A stack of three layers of electrons and holes

Fermions with the Coulomb interaction fill parallel planes, each with density 1/(πr_s²) and a neutralizing background in that plane, with no tunnelling. In Hartree units, we bound the ground-state energy per particle, ε, for d = 20, 40 and 100.

Layer | Height z | Charge | r_s | Flavours | Principal masses
1 | 0 | −1 | 60 | 2 | 2, 18
2 | d | 1 | 40 | 1 | 2
3 | 3d | −1 | 50 | 2 | 1, 9

Bounds on ε are rounded outwards (lower ones down, upper ones up). Gaps and the trial's gain come from the printed numbers.

A layer with ν flavours has kinetic energy at least t = 1/(ν m r_s²), and its Fermi sea has the exchange energy −8/(3π√ν r_s), with m the masses' geometric mean and exchange reduced by the ellipse. From above, each layer is independently a sea, a polarized sea or a crystal (a polarized determinant of Gaussians on a triangular lattice). Let x be its share of the particles.

Layer | Share x | t | Exchange | Best state | Kinetic | Potential
1 | 100/469 | 0.0000231 | −0.00930 | crystal | 0.000556 | −0.01796
2 | 225/469 | 0.000312 | −0.0212 | crystal | 0.00141 | −0.02649
3 | 144/469 | 0.0000667 | −0.0112 | crystal | 0.00100 | −0.02119
So Σxt = 0.00018 and ε ≤ −0.0219.

From below (Onsager, Lieb–Narnhofer), smear each charge of layer i, and its background, over a ball of radius Rᵢ, and let zᵢⱼ be the layers' distances. By Newton's theorem that can only lower repulsion, and leaves attraction alone if Rᵢ + Rⱼ ≤ zᵢⱼ. The smeared energy is positive, once the self-energies 3x/(5R) are added. A sheet's potential is −2πn|z|, so unsmearing the backgrounds costs xᵢ⟨|zᵢⱼ + h − h′| − zᵢⱼ⟩/r_s,j² for each ordered pair of layers, h and h′ being heights in their balls. Within a layer that's 18xR/(35r_s²). For hollow shells 3/5 and 18/35 become 1/2 and 2/3.

d = 20 | 1 | 2 | 3
R | 8.4 | 11.6 | 28.4
R/r_s | 0.14 | 0.29 | 0.57
self-energy | 0.01523 | 0.02481 | 0.00649
own background | 0.00026 | 0.00179 | 0.00179
Opposite charges about touch for 1–2 (8.4 + 11.6 ≤ 20) and 2–3 (11.6 + 28.4 ≤ 40). No two layers' balls overlap. So ε ≥ 0.00018 − 0.04653 − 0.00384, which certifies −0.0502.

d = 40 | 1 | 2 | 3
R | 17.2 | 22.8 | 54
R/r_s | 0.29 | 0.57 | 1.1
self-energy | 0.00744 | 0.01262 | 0.00341
own background | 0.00052 | 0.00352 | 0.00341
Opposite charges about touch for 1–2 (17.2 + 22.8 ≤ 40). No two layers' balls overlap. So ε ≥ 0.00018 − 0.02347 − 0.00745, which certifies −0.0308.

d = 100 | 1 | 2 | 3
R | 58 | 42 | 54
R/r_s | 0.97 | 1.1 | 1.1
self-energy | 0.00221 | 0.00685 | 0.00341
own background | 0.00177 | 0.00648 | 0.00341
Opposite charges about touch for 1–2 (58 + 42 ≤ 100). No two layers' balls overlap. So ε ≥ 0.00018 − 0.01247 − 0.01166, which certifies −0.0240.

ε ≥ | d = 20 | d = 40 | d = 100
equal shells | −0.0531 (R = 10) | −0.0313 (R = 20) | −0.0252 (R = 39)
unequal shells | −0.0436 | −0.0289 | −0.0249
unequal balls | −0.0502 | −0.0308 | −0.0240
best gap/0.0221, the trial's gain over Σxt | 98% | 32% | 9.5%